When do the charges 1 and −1 bind the state (0,4,1)?

An electron in ℝ³ has H = −½Δ − 1/r_A + 1/r_B in atomic units, with A and B fixed R apart. In ξ = (r_A+r_B)/R and η = (r_B−r_A)/R, that state has axial angular momentum m = 1, no node in ξ and 4 nodes in η. We enclose the critical distance R* beyond which its energy E is negative.

Bounds are rounded outwards (lower ones down, upper ones up). Gaps and percentages come from the printed bounds, and the last table's shares are rounded down.

Far apart it is A's n = 6 parabolic state with n₁ = 0 and n₂ = 4, and E ≈ −1/72 + 1/R + 36/R², whose first two terms cancel at R = 72. By scaling, a level once bound stays so as R grows. At zero energy, 2r_Ar_B·H splits into X = −∂(ξ²−1)∂ + 1/(ξ²−1) and Y = −∂(1−η²)∂ + 1/(1−η²) − 2Rη. X is the hyperbolic plane's Laplacian, with the spectrum [¼, ∞). So there are infinitely many levels with 4 η nodes if Y's fifth eigenvalue β is under −¼, and none otherwise.
On series Σ (2l+1)uₗPₗ⁽¹⁾(η) of associated Legendre functions, Y has the form Σ C(l+1,2)[(2l+1)(l²+l−2R)uₗ² + 2R(l+2)(uₗ−uₗ₊₁)²], C being a binomial. Dropping squares lowers every eigenvalue, setting coefficients to zero raises it, and the negative pivots of Gaussian elimination count a form's negative eigenvalues. Forms are shown rounded, but their pivots come from the exact ones.

Take R = 75, and drop the squares that reach l ≥ 13. Y + 0.25 leaves a tail ≥ 32.2 and this matrix:
l | diagonal | to l+1 | pivot
1 | 6.75 | −450 | 6.75
2 | 93.75 | −1800 | −29906
3 | 514.5 | −4500 | 623
4 | 1823 | −9000 | −30690
5 | 4991 | −15750 | 7631
6 | 11534 | −25200 | −20975
7 | 23625 | −37800 | 53901
8 | 44217 | −54000 | 17709
9 | 77164 | −74250 | −87503
10 | 127339 | −99000 | 190343
11 | 200756 | −128700 | 149264
12 | 140888 | – | 29919
With 4 negative pivots, β ≥ −0.25, so R* ≥ 75.

Take R = 95, and zero the coefficients with l ≥ 13. Y + 0.25 leaves this matrix:
l | diagonal | to l+1 | pivot
1 | 6.75 | −570 | 6.75
2 | 93.75 | −2280 | −48040
3 | 514.5 | −5700 | 623
4 | 1823 | −11400 | −50353
5 | 4991 | −19950 | 7572
6 | 11534 | −31920 | −41026
7 | 23625 | −47880 | 48460
8 | 44217 | −68400 | −3090
9 | 77164 | −94050 | 1.59×10⁶
10 | 127339 | −125400 | 121780
11 | 200756 | −163020 | 71628
12 | 304688 | – | −66335
With 5 negative pivots, β < −0.25, so R* < 95.

With R tuned, longer cuts close in on R*:
Legendre terms | R* ≥ | R* < | gap/R* | time
6 | 36.1 | none | – | 2 ms
8 | 52.1 | none | – | 2 ms
10 | 66 | 164 | 114% | 2 ms
12 | 78.6 | 92.6 | 16% | 3 ms
14 | 85.0 | 86.7 | 2.0% | 3 ms
16 | 86.279 | 86.310 | 0.036% | 3 ms
18 | 86.30390 | 86.30410 | 0.00023% | 3 ms
20 | 86.3040583 | 86.3040588 | 5.8×10⁻⁷% | 4 ms
The estimate 72 was 17% too small. Only the dipole moment matters, so for any pair ±q its critical value is between 219.3 and 219.4 debye, at 2.541746 debye to the atomic unit.

Past 86.3, separation at E < 0 encloses the energy:
R | E | share of −1/72, at least | large-R series
95 | [−0.000430, −0.000429] | 3.0% | 0.000626
110 | [−0.00204, −0.00203] | 14% | −0.00182
140 | [−0.00481, −0.00480] | 34% | −0.00491
170 | [−0.00666, −0.00665] | 47% | −0.00676
260 | [−0.00947, −0.00946] | 68% | −0.00951
430 | [−0.0114, −0.0113] | 81% | −0.0114